Two-electron density-matrix bounds for fulvenallene (C₇H₆), (10e, 10o)

The model geometry is C2v, with these bond lengths in Å: C1–C2 1.29; C2–C3 1.31; C3–C4, C3–C7 1.46; C4–C5, C6–C7 1.35; C5–C6 1.45; C1–H1, C1–H2 1.08; C4–H3, C7–H6 1.07; C5–H4, C6–H5 1.08. Angles: C1–C2–C3 180°, C7–C3–C4 106°, H3–C4–C3 124°, H4–C5–C4 127°, H1–C1–C2 122°. Dihedrals: C7–C3–C4–C5 0°, C2–C3–C4–C5 180°, H3–C4–C3–C7 180°, H4–C5–C4–C3 180°, H1–C1–C3–C4 −90°. H is the Coulomb Hamiltonian of 10 electrons in the 10 natural orbitals of a ¹A₁ CASSCF/6-31G solution, with 19 inner orbitals (11 a₁, 3 b₁, 5 b₂) kept full. This finite model is defined by its integrals in double precision, and its lower bounds say nothing about the continuum.

Orbitals (C2v labels; main atomic weights):
1 (a₁): σ(C3–C4, C3–C7); C4/C7 2p 34%, C3 2p 25%, C3 2s 22%
2 (b₂): σ(C–C, C–H); H3/H6 1s 31%, C4/C7 2p 29%, C4/C7 2s 24%
3 (a₁): σ(C4–H3, C7–H6); C4/C7 2p 43%, H3/H6 1s 40%
4 (b₂): σ(C3–C4, C3–C7); C4/C7 2p 47%, C3 2p 36%
5 (a₂): π(C4–C5, C6–C7); C4/C7 2p 70%, C5/C6 2p 29%
6 (b₁): π*(C–C); C4/C7 2p 63%, C5/C6 2p 25%
7 (a₁): σ*(C–C, C–H); C4/C7 2s 30%, H3/H6 1s 26%, C3 2s 17%
8 (b₂): σ*(C4–H3, C7–H6); H3/H6 1s 43%, C4/C7 2s 27%
9 (b₂): σ*(C3–C4, C3–C7); C4/C7 2p 45%, C3 2p 34%
10 (a₁): σ*(C–C, C–H); C4/C7 2p 42%, H3/H6 1s 29%

The determinant Φ with occupations |2222200000⟩ lies at −268.3720 hartree. E is H's lowest singlet eigenvalue, in millihartree (mEh) from there, and −E will be called the correlation energy. How closely does each positivity condition bound E, and what does it forbid?

Energy bounds are rounded outwards (lower ones down, upper ones up). The gaps and percentages that follow come from the printed numbers, and are rounded down where marked ≥.

⟨H⟩ is linear in the one- and two-electron density matrices (the moments), so its minimum under conditions that every state obeys is a lower bound, here certified in interval arithmetic. The minimizing moments are called the optimum. With annihilators a, occupations n = a†a and their total N, ⟨B†B⟩ ≥ 0 for any linear combination B of monomials aa (D), a†a† (Q) or a†a (G). For aaa (T1) or a†aa (T2), the three-electron terms cancel in ⟨B†B + BB†⟩ ≥ 0. The moments are spin-invariant, and obey the sum rules ⟨X(N − 10)⟩ = ⟨XS_z⟩ = 0 for X = 1 or a†a. So the 10 electrons form 15 singlet and 30 triplet pairs, as do the 10 holes. The 803 distinct moments fill blocks of these sizes.
operators | A₁ | A₂ | B₁ | B₂
D, Q, spin 0 | 22 | 8 | 8 | 17
D, Q, spin 1 | 12 | 8 | 8 | 17
G, spin 0 | 34 | 16 | 16 | 34
G, spin 1 | 34 | 16 | 16 | 34
T1, spin 1/2 | 100 | 65 | 65 | 100
T1, spin 3/2 | 32 | 28 | 28 | 32
T2, spin 1/2 | 304 | 196 | 196 | 304
T2, spin 3/2 | 132 | 93 | 93 | 132

H couples Φ by V = 94 mEh to a function with occupations |2222020000⟩ that lies Δ = 587 above it, so those two alone reach about Δ/2 − √(V² + Δ²/4) = −15. Full CI (5,048 ¹A₁ functions) gives a state Ψ with the leading weights |2222200000⟩ 0.942, |2222020000⟩ 0.017, |2112201100⟩ 0.0026, |2220200020⟩ 0.0024, |2112200101⟩ 0.0019, |2221110001⟩ 0.0019 and occupations 1.986, 1.983, 1.981, 1.977, 1.955, 0.046, 0.021, 0.019, 0.017, 0.016. Ψ proves E ≤ −93.007 and is numerically exact, so a lower bound's gap to that is its own slack. Among cheaper upper bounds, CISD (110 functions) gives −88.7, CISDT (550 functions) gives −89.0 and CISDTQ (1,740 functions) gives −92.924.

In the ladder, Pauli caps each spin orbital at one electron. An eigenvalue is the least value of a condition's mean square over B with coefficients of norm 1, and the last column has those below −10⁻⁵ of the next two conditions, at each optimum.
conditions | E ≥ | gap | gap over −E | seconds | eigenvalues
D | −8282 | 8188.993 | 8805% | 0.8 | Q −3.9, G −20
D+Pauli | −5610 | 5516.993 | 5932% | 0.8 | Q −1.0, G −7.2
DQ | −1764 | 1670.993 | 1797% | 0.6 | G −4.0, T1 −0.50
DG | −109.35 | 16.343 | 18% | 0.8 | Q −0.033, T1 −0.031
DQG | −105.26 | 12.253 | 13% | 1.0 | T1 −0.0057, T2 −0.0095
DQG+T1 | −96.56 | 3.553 | 3.8% | 2.9 | T2 −0.0023
DQG+T2 | −93.283 | 0.276 | 0.30% | 16 | –
DQG+T1+T2 | −93.283 | 0.276 | 0.30% | 23 | –

D alone lets orbital 2 [σ(C–C, C–H)] hold 4.62 electrons, and Pauli closes 33% of the D gap.

The D+Pauli optimum violates Q, for example on orbital 3 [σ(C4–H3, C7–H6)]. For B = a†₃↑a†₃↓, B†B = (1−n₃↑)(1−n₃↓) = 1 − n₃↑ − n₃↓ + n₃↑n₃↓ has the mean 0.004 in Ψ, but −0.959 in that optimum. In all, Q closes 70% of the D+Pauli gap. Imposing this inequality alone gains next to nothing.

The DQ optimum violates G, for example on orbitals 4 [σ(C3–C4, C3–C7)], 5 [π(C4–C5, C6–C7)] and 9 [σ*(C3–C4, C3–C7)]. Take B₁ = a†₅↑a₄↑ and B₂ = a†₅↑a₉↑.
rounded mean of | Ψ | DQ
B₁†B₁ = n₄↑(1−n₅↑) = n₄↑ − n₄↑n₅↑ | 0.022 | −0.255
B₂†B₂ = (1−n₅↑)n₉↑ = n₉↑ − n₅↑n₉↑ | 0.001 | −0.290
B₁†B₂ = (1 − n₅↑)a†₄↑a₉↑ | 0.000 | 0.772
The last column's −0.290 for B₂ is already impossible, and the cross term makes it worse. For B = B₁ − B₂, ⟨B†B⟩ = −0.255 − 0.290 − 2×0.772 = −2.089, against 0.023 in Ψ. In all, G closes 99.3% of the DQ gap. Imposing this 2×2 block alone gives E ≥ −1746, or 1.1% of the gain from G. All of G on these 3 orbitals gives E ≥ −1728, or 2.2% of that gain.

The DG optimum violates Q, for example on orbitals 2 [σ(C–C, C–H)], 5 [π(C4–C5, C6–C7)] and 6 [π*(C–C)]. Take B₁ = a†₆↑a†₆↓, B₂ = a†₅↑a†₅↓ and B₃ = a†₂↑a†₂↓.
rounded mean of | Ψ | DG
B₁†B₁ = (1−n₆↑)(1−n₆↓) = 1 − n₆↑ − n₆↓ + n₆↑n₆↓ | 0.972 | 0.970
B₂†B₂ = (1−n₅↑)(1−n₅↓) = 1 − n₅↑ − n₅↓ + n₅↑n₅↓ | 0.018 | 0.021
B₃†B₃ = (1−n₂↑)(1−n₂↓) = 1 − n₂↑ − n₂↓ + n₂↑n₂↓ | 0.003 | 0.002
B₁†B₂ = a₆↓a₆↑a†₅↑a†₅↓ = a†₅↑a†₅↓a₆↓a₆↑ | −0.131 | −0.135
B₁†B₃ = a₆↓a₆↑a†₂↑a†₂↓ = a†₂↑a†₂↓a₆↓a₆↑ | −0.010 | −0.056
B₂†B₃ = a₅↓a₅↑a†₂↑a†₂↓ = a†₂↑a†₂↓a₅↓a₅↑ | 0.002 | −0.005
For B = B₁ + 4B₂ + 4B₃, the last column gives ⟨B†B⟩ = 0.970 + 16×0.021 + 16×0.002 − 8×0.135 − 8×0.056 − 32×0.005 = −0.350, against 0.244 in Ψ. In all, Q closes 25% of the DG gap. Imposing this 3×3 block alone gives E ≥ −109.16, or 4.6% of the gain from Q. All of Q on these 3 orbitals gives E ≥ −109.16, or 4.6% of that gain.

The DQG optimum violates T1, for example on orbitals 1 [σ(C3–C4, C3–C7)], 3 [σ(C4–H3, C7–H6)], 5 [π(C4–C5, C6–C7)] and 6 [π*(C–C)]. Take B₁ = a₆↑a₅↑a₃↑ and B₂ = a₆↑a₅↑a₁↑ (braces are anticommutators).
rounded mean of | Ψ | DQG
{B₁†, B₁} = n₃↑n₅↑n₆↑ + (1−n₃↑)(1−n₅↑)(1−n₆↑) = 1 − n₃↑ − n₅↑ − n₆↑ + n₃↑n₅↑ + n₃↑n₆↑ + n₅↑n₆↑ | 0.0007 | 0.0005
{B₂†, B₂} = n₁↑n₅↑n₆↑ + (1−n₁↑)(1−n₅↑)(1−n₆↑) | 0.0008 | −0.0003
{B₁†, B₂} = [n₅↑n₆↑ − (1−n₅↑)(1−n₆↑)]a†₃↑a₁↑ = −(1 − n₅↑ − n₆↑)a†₃↑a₁↑ | −0.0002 | −0.0014
The last column's −0.0003 for B₂ is already impossible, and the cross term makes it worse. For B = B₁ + B₂, ⟨B†B + BB†⟩ = 0.0005 − 0.0003 − 2×0.0014 = −0.0026, against 0.0011 in Ψ. In all, T1 closes 71% of the DQG gap. Imposing this 2×2 block alone gives E ≥ −105.18, or 0.9% of the gain from T1. All of T1 on these 4 orbitals gives E ≥ −105.16, or 1.1% of that gain.

The DQG optimum violates T2, for example on orbitals 5 [π(C4–C5, C6–C7)], 6 [π*(C–C)] and 7 [σ*(C–C, C–H)]. For B = a†₇↓a₆↑a₅↑, {B†, B} = n₅↑n₆↑(1−n₇↓) + (1−n₅↑)(1−n₆↑)n₇↓ = n₇↓ + n₅↑n₆↑ − n₅↑n₇↓ − n₆↑n₇↓ has the mean 0.0007 in Ψ, but −0.0013 in that optimum. In all, T2 closes 98% of the DQG gap. Imposing this inequality alone gives E ≥ −105.22, or 0.3% of the gain from T2. All of T2 on these 3 orbitals gives E ≥ −105.20, or 0.5% of that gain.

T2 closes 92% of the DQG+T1 gap. Its eigenvalue −0.0023 at that optimum belongs to B = 0.22 a†₆↑a₇↑a₅↑ − 0.21 n₈↑a₂↑ + 0.20 a†₂↓a₄↓a₄↑ − 0.20 n₄↑a₂↑ + 0.20 a†₆↓a₇↓a₅↑ + …

The optima's moments, here and above, are uncertified. In this selection, n with no arrow counts both spins, and S is an orbital's spin.
rounded mean of | Ψ | DQG+T1+T2 | DQG+T1 | DQG | DQ
n₁ | 1.986 | 1.985 | 1.985 | 1.981 | 1.000
n₂ | 1.983 | 1.983 | 1.982 | 1.979 | 1.000
n₃ | 1.981 | 1.981 | 1.980 | 1.979 | 1.000
n₄ | 1.977 | 1.977 | 1.974 | 1.977 | 1.000
n₅ | 1.955 | 1.954 | 1.953 | 1.947 | 1.000
n₆ | 0.046 | 0.046 | 0.050 | 0.053 | 1.000
n₇ | 0.021 | 0.021 | 0.023 | 0.022 | 1.000
n₈ | 0.019 | 0.019 | 0.020 | 0.021 | 1.000
n₉ | 0.017 | 0.017 | 0.018 | 0.023 | 1.000
n₁₀ | 0.016 | 0.016 | 0.016 | 0.018 | 1.000
a†₆↑a†₆↓a₅↓a₅↑ | −0.131 | −0.132 | −0.132 | −0.133 | −0.003
a†₉↑a†₉↓a₄↓a₄↑ | −0.049 | −0.050 | −0.058 | −0.067 | −0.199
a†₇↑a†₇↓a₁↓a₁↑ | −0.034 | −0.034 | −0.038 | −0.050 | −0.075
S₅·S₆ | −0.005 | −0.005 | −0.005 | −0.005 | 0.001

So −93.283 ≤ E ≤ −93.007. CISD provably holds at least 88.7/105.26 ≥ 84.2% of the correlation energy by DQG, and 88.7/93.283 ≥ 95.0% by DQG+T1+T2.